The third P° level of three bosons on a centre of charge 10, by projecting the repulsion

Three identical spinless bosons of unit mass and charge −1 move around a fixed charge Z = 10. In the continuum and in atomic units, H = Σᵢ(pᵢ²/2 − 10/rᵢ) + Σᵢ<ⱼ 1/rᵢⱼ. The sector P° has L = 1 and odd parity, with multiplets at E₁ ≤ E₂ ≤ …. Enclose E₃.

Bounds and ranges are rounded outwards (lower ends down, upper ends up), with the blocks' levels rounded down. The shares kept and each step's gap come from the printed numbers.

Without repulsion the orbitals lie at −50/n², and P° begins with 1s²2p at −112.5; 1s²3p at −105.556; 1s²4p at −103.125; 1s²5p at −102. So E₃ ≥ −103.125. As Z → ∞ the third level becomes 1s²4p. The hydrogenic Slater integrals of 1s²4p, in units of Z, are F⁰ = 5/8 for 1s²; F⁰ = 120149/1953125, G¹ = 270144/48828125 for 1s4p.

For a projector P on pair functions, Cauchy–Schwarz gives 1/r₁₂ ≥ P(P r₁₂ P)⁻¹P (Bazley). With a single function this replaces ⟨1/r₁₂⟩ by 1/⟨r₁₂⟩. At Z = 10 the three pairs of 1s²4p P° are:
pair | number | ⟨1/r₁₂⟩ | ⟨r₁₂⟩ | share kept
1s² S | 1 | F⁰ = 6.250 | 0.2188 | 73%
1s4p P° | 2 | F⁰ + G¹/3 = 0.6336 | 2.305 | 68%
Summed over pairs, that keeps 5.44 of a repulsion of 7.52.

Let P cover all pairs from 1s, 2p–4p, so that a boson outside this set feels no repulsion. Lower all omitted orbitals of each l to the first of them, written for instance ≥5p (Fox). This comparison Hamiltonian splits into blocks. The inner block, with all three in the set, has 21 states, starting at −103.821, −99.161 and −97.519. The others have infinitely degenerate levels. Here are the lowest few, one for each symmetry of the core, which is named by its largest component:
1s² S + ≥5p: −95.400 − 50/25 ≥ −97.400
1s2p P° + ≥2s: −60.431 − 50/4 ≥ −72.931
No such block undercuts −97.519, so E₃ ≥ −97.519.

Next we add hydrogenic shells or compact orbitals r^(l+j) exp(−20r), j = 0, 1, …, whose one-boson levels are also replaced by lower bounds. Compact (1,1) means one s and one p in all. At each step E₃ lies above the lesser of the two block columns, and below full CI in the same orbitals, all verified in interval arithmetic. Gaps are relative to 7.243, the best CI energy's rise above −103.125, and times leave out the integrals and the other moves.
step | added | states | inner block's third level | lowest other block | CI | gap | seconds | other moves tried, and their gaps
1 | 1s, 2p–4p | 21 | −97.519 | S + ≥5p at −97.400 | −95.064 | 34% | 0.05 | –
2 | compact (1,1) | 52 | −96.490 | S + ≥5p at −96.373 | −95.159 | 18% | 0.02 | 5p: 26%
3 | 5p | 90 | −96.472 | S + ≥6p at −95.761 | −95.727 | 10% | 0.02 | compact (2,2,1): 13%
4 | compact (2,2,1) | 192 | −96.202 | S + ≥6p at −95.508 | −95.802 | 5.5% | 0.07 | 6p: 9.9%
5 | compact (3,3,2,1) | 429 | −96.112 | S + ≥6p at −95.436 | −95.832 | 3.9% | 0.1 | 6p: 5.1%; 3d: 5.5%
6 | compact (5,4,3,2) | 920 | −96.064 | S + ≥6p at −95.404 | −95.847 | 3.0% | 0.1 | 6p: 3.5%; 3d: 3.9%
7 | compact (7,6,5,4,3) | 3186 | −96.007 | S + ≥6p at −95.371 | −95.865 | 2.0% | 0.3 | 6p: 2.6%; 3d: 3.0%
8 | 6p | 3578 | −95.998 | S + ≥7p at −95.003 | −95.876 | 1.7% | 0.4 | 3d: 2.0%
9 | 7p | 4008 | −95.994 | S + ≥8p at −94.764 | −95.880 | 1.6% | 0.4 | 3d: 1.7%
10 | 8p | 4479 | −95.991 | S + ≥9p at −94.600 | −95.882 | 1.5% | 0.5 | 3d: 1.6%
Thus −95.991 ≤ E₃ ≤ −95.882, from step 10.

These diagnostics are uncertified, and use unrounded values. The last CI state's repulsion of 6.94 comes mainly from the pair symmetries below. The fourth column is the share that the projection misses in each step's own CI state. The last is how far the third inner level, whichever state that then is, falls if this symmetry's repulsion is dropped.
symmetry | pairs | repulsion | missed at steps 1–10 | fall
S | 1.00 | 5.94 | 26%, 6.5%, 6.5%, 3.2%, 2.3%, 1.8%, 1.2%, 1.2%, 1.2%, 1.2% | 6.02
P° | 2.00 | 1.00 | 38%, 24%, 7.3%, 3.4%, 1.7%, 1.1%, 0.62%, 0.56%, 0.54%, 0.53% | 1.12
In all 0.080 is missed, 93% of it in S pairs, against a last gap of 0.109. Traces aside, the CI state (in brackets, the inner block's) has 2.000 (2.000) s and 1.000 (1.000) p bosons, and in unscreened orbitals it includes 65% (70%) 1s²4p, 26% (21%) 1s²5p, 5.9% (5.6%) 1s²3p and 1.3% (0.99%) 1s²6p.

The P° continuum starts at the lowest S level of two bosons, which a separate calculation puts in [−93.91, −93.90]. So E₃ is bound by 1.97 to 2.10. Step 10's other eigenvalues put E₁ in [−101.903, −101.794] and E₂ in [−97.533, −97.423]. With the inner block's next level in place of its third, the lower bound on E₄ first clears −95.882 at step 3, with −95.761, and reaches −95.275 at step 10, which proves E₄ − E₃ ≥ 0.607.

Beyond first order, Δ = E₃ + (33/32)Z² − 0.75172Z lies in [−0.384, −0.274]. Projection and CI at other charges give:
Z = 6 (1s, 2p–7p + 25 compact): E₃ in [−32.947, −32.899], Δ in [−0.333, −0.284]
Z = 18 (1s, 2p–8p + 25 compact): E₃ in [−321.076, −320.855], Δ in [−0.482, −0.260]